Five neutrons in the 0f7/2 shell with a schematic force: bounds on the ground state

Five neutrons occupy one j = 7/2 orbit, a finite basis of 8 states. In MeV,
H = n₀ + 3 n₂ − 2 n₄ + n₆,
where n_J counts the pairs of angular momentum J = 0, 2, …, 6. Bound E, the lowest of the six levels with any total spin I.

Bounds are rounded outwards (lower ones down, upper ones up). Gaps and percentages come from the printed numbers.

⟨H⟩ depends only on the mean n_J ≥ 0, so minimizing it under any conditions that every state obeys bounds E from below. There are 5·4/2 = 10 pairs, so E ≥ 10·(−2) = −20. That minimum has n₄ = 10.

The square of the rank-k multipole operator (k = 1, …, 7) can't be negative. Recoupled into pairs, it is G_k = 5 + 2 Σ R_k(J) n_J ≥ 0, with R_k(J) = −8{7/2 7/2 J; 7/2 7/2 k} (a 6j symbol). The three holes form pairs too. In a channel of w = 2J + 1 states, reordering the operators counts h_J = n_J + w(1 − 2·5/8) ≥ 0 of them, so n₀ ≥ 1/4, n₂ ≥ 5/4, n₄ ≥ 9/4 and n₆ ≥ 13/4. With v particles unpaired (the seniority), the quasi-spin Casimir gives n₀ = (5 − v)(5 − v)/16. The levels divide into 1 with v = 1 and 5 with v = 3, so n₀ ≤ 1.

Of these 12 inequalities the minimum violates seven. Each step imposes the violated one that raises the bound most. Only the closest runners-up are named, and bounds come from the unrounded minima.
1. G₅ = 5 − (6006 n₀ − 3146 n₂ + 2678 n₄ + 742 n₆)/3003 is −3.92 there. Imposing G₅ ≥ 0 gives E ≥ −9.90, at n₂ ≈ 2.02 and n₄ ≈ 7.98. In its place, n₆ ≥ 13/4 would give −10.25, n₂ ≥ 5/4 would give −13.75 and G₁ (which was −2.3) would give −15.06.
2. Imposing n₆ ≥ 13/4 gives E ≥ −5.56, at n₂ ≈ 0.940, n₄ ≈ 5.81 and n₆ = 13/4. In its place, G₆ (which was −1.7) would give −6.28, G₁ (which was −4.1) would give −6.67 and n₀ ≥ 1/4 would give −8.44.
3. Imposing n₂ ≥ 5/4 gives E ≥ −4.00, at n₂ = 5/4, n₄ = 11/2 and n₆ = 13/4. In its place, n₀ ≥ 1/4 would give −4.09.
4. Imposing n₀ ≥ 1/4 gives E ≥ −3.25, at n₀ = 1/4, n₂ = 5/4, n₄ = 21/4 and n₆ = 13/4.
Now all 12 hold, and G₅ is no longer tight. The linear program's multipliers give a certificate, in which no term after the first is negative in this sector. Using Σ n_J = 10,
H = −3.25 + 3 h₆ + 5 h₂ + 3 h₀ ≥ −3.25.
Leaving out one group at a time, the linear program falls to −6.28 without the hole pairs, and can spare seniority, the even-rank G_k or the odd-rank G_k.

Trial states in this sector bound E from above. The one of seniority 1, with n_J ≈ 1.00, 1.67, 3.00, 4.33, gives E ≤ 4.34. The best vector in 6 determinants (10 ms), with n_J ≈ 0.25, 1.89, 4.61, 3.25, gives E ≤ −0.03. The best vector's excess of 3.22 MeV over −3.25 comes from the certificate's terms (multiplier times value in the unrounded state), led by 5·0.643 for h₂ (100%).

For O of the form a†a†a† (T1) or a†a†a (T2), the three-body terms of O†O + OO† ≥ 0 cancel, which leaves 16 matrix conditions on the n_J, of size ≤ 4. Step 4 violates five, above all T2 at rank 11/2. That one implies −18 n₀ + 33 n₂ − 12 n₄ + 3 n₆ ≥ 0, where step 4 has −17, and this cut alone gives −1.42. With all 16, a minimum (uncertified) has n_J ≈ 0.25, 1.64, 4.86, 3.25.
conditions | E ≥ | gap | time
sum rules | −20.00 | 504% | <1 ms
linear program | −3.25 | 81% | 2 ms
+ T1 | −2.33 | 58% | 20 ms
+ T2 | −1.32 | 33% | 30 ms
Gaps to the upper bound are shares of the 3.96 MeV of binding below 3.93, the mean energy of all states. So −1.32 ≤ E ≤ −0.03 MeV, with the lower bound from the T2 row, whose own certificate isn't printed.

At fixed I, Σ J(J + 1) n_J is fixed too, and each spin gets its own two lower bounds and upper bound.
I | levels | linear program | + T1, T2 | E ≤
3/2 | 1 | −0.04 | −0.04 | −0.03
5/2 | 1 | −1.83 | −1.26 | 8.88
7/2 | 1 | 1.45 | 2.74 | 4.34
9/2 | 1 | −1.62 | −0.46 | 0.53
11/2 | 1 | −0.12 | 0.09 | 5.65
15/2 | 1 | 3.70 | 3.70 | 3.71
The ground state lies at or below −0.03. Run on all 6 possible spins, the linear program leaves I = 3/2, 5/2, 9/2 or 11/2 for it, the least bound among the rest being 1.45 at I = 7/2. Adding T1 and T2 leaves I = 3/2, 5/2 or 9/2, the least bound among the rest being 0.09 at I = 11/2. The least of all the spins' bounds, at I = 5/2, sharpens the result to E ≥ −1.26 MeV.